Quantum bond vibrations in an acyclic C₉H₁₁⁻ skeleton

In a Su–Schrieffer–Heeger model without Coulomb terms, 10 π electrons in all, each of spin ½, move on 9 carbon atoms, bonded along 1–2–3–4–5–6–7, 2–9, 5–8. The one-electron matrix h has −t on each of the 8 bonds, and each t is the coordinate of its own untruncated oscillator, with the potential (t − 1)²/κ and the quantum ω. In units of an unstrained bond's hopping, κ = 0.6 and ω = 0.1. Enclose the ground energy E, counted from the free oscillators' zero-point energy.

Bounds are rounded outwards (lower ones down, upper ones up), and both terms of a bond's energy are rounded so as to lower it. The tables' gaps come from the printed numbers.

At t = 1, det(x + h) = x(x⁸ − 8x⁶ + 19x⁴ − 13x² + 2). The occupied Hückel levels are −2.036, −1.691, −0.884, −0.465, 0, which before rounding give −10.150. A Lewis structure that doubles 2–9, 3–4, 5–8, 6–7, at t = 1.6, gives E ≤ −4·2.6 = −10.4.

At any geometry the electrons' energy is at least −tr|X| + μ, with X = h − μ, and tr|X| ≤ tr(A + XA⁻¹X)/2 for every matrix A > 0. That is quadratic in the t's, so H lies above a set of softened harmonic oscillators. For μ = 0 and a diagonal A, each atom adds −A/2. A bond gains −ct², with c the mean of 1/A on its two atoms, and its ground energy is −c/(1 − κc) + (ω/2)(√(1 − κc) − 1).
A = 1.9, as in McClelland's bound, gives E ≥ −9·0.95 − 8(0.7693 + 0.0087) = −14.774. Better, take A = 1.5 on the four atoms with one bond, 2 on the three atoms with two bonds and 2.5 on the two atoms with three bonds:
one bond of type 1–2: c = 7/12, 1 − κc = 13/20, energy −0.8975 − 0.0097
three bonds of type 1–3: c = 8/15, 1 − κc = 17/25, energy −0.7844 − 0.0088
one bond of type 2–2: c = 1/2, 1 − κc = 7/10, energy −0.7143 − 0.0082
three bonds of type 2–3: c = 9/20, 1 − κc = 73/100, energy −0.6165 − 0.0073
So E ≥ −(4·1.5 + 3·2 + 2·2.5)/2 − 1·0.9072 − 3·0.7932 − 1·0.7225 − 3·0.6238 = −14.3807.

From above, relaxing the bonds to t = 1 + κp, with p the bond order, moves the levels to −2.74, −2.29, −1.39, −0.82, 0, at an elastic cost of 2.190. From the unrounded levels, that determinant gives E ≤ −12.300, and mixing in states with one phonon and one electron–hole pair gives E ≤ −12.321 (20 ms). The unrounded levels' HOMO–LUMO gap goes from 0.465 to 0.823. The tables give upper minus lower bound relative to the upper bound's gain over Hückel, here 2.171. The choice A = |X|, with μ at the Fermi level, makes the inequality exact at one geometry. At the relaxed one its diagonal is 1.13, 2.27, 1.75, 1.79, 2.17, 1.88, 1.47, 1.32, 1.13. The first two rows are worked above, and each later bound is a separate certificate with a full matrix A.
A | E ≥ | gap
a number | −14.774 | 113%
by number of bonds | −14.3807 | 95%
|X| with every t ≈ 1.38 | no bound: the oscillators are unstable | undefined
|X| at the relaxed geometry | −12.429 | 5.0%
optimized (20 ms) | −12.425 | 4.8%

At the relaxed geometry the comparison potential touches the true one and is convex, so for classical nuclei that geometry is the global minimum (to 10⁻⁶ in energy). The optimized A leaves frequencies of 0.42, 0.59, 0.66, 0.70, 0.73, 0.80, 0.85, 0.86 times ω. Against the determinant it loses 0.125, 3.0% of that in the potential's minimum and 97.0% in zero-point energy, while the phonon admixture gains 0.021. Uncertified:
bonds | Hückel p | relaxed t | mean t in the lower bound
1–2, 2–9 | 0.65 | 1.40 | 1.39
2–3, 5–6 | 0.41 | 1.20 | 1.21
3–4 | 0.83 | 1.53 | 1.51
4–5 | 0.43 | 1.22 | 1.23
5–8 | 0.81 | 1.52 | 1.51
6–7 | 0.91 | 1.56 | 1.56

one change | range of relaxed t | E ≥, relaxed A | E ≥, optimized A | E ≤ | gap
ω = 0.03 | as above | −12.340 | −12.339 | −12.307 | 1.5%
ω = 0.3 | as above | −12.684 | −12.653 | −12.358 | 13%
ω = 0.5 | as above | −12.940 | −12.867 | −12.389 | 21%
ω = 1 | as above | −13.578 | −13.358 | −12.453 | 39%
κ = 0.1 | 1.04 to 1.09 | −10.529 | −10.529 | −10.507 | 6.2%
κ = 0.2 | 1.08 to 1.18 | −10.907 | −10.907 | −10.866 | 5.7%
κ = 0.3 | 1.11 to 1.28 | −11.286 | −11.285 | −11.227 | 5.4%
κ = 1.2 | 1.34 to 2.15 | unstable | −14.737 | −14.552 | 4.2%
κ = 1.5 | 1.40 to 2.44 | unstable | −15.915 | −15.685 | 4.2%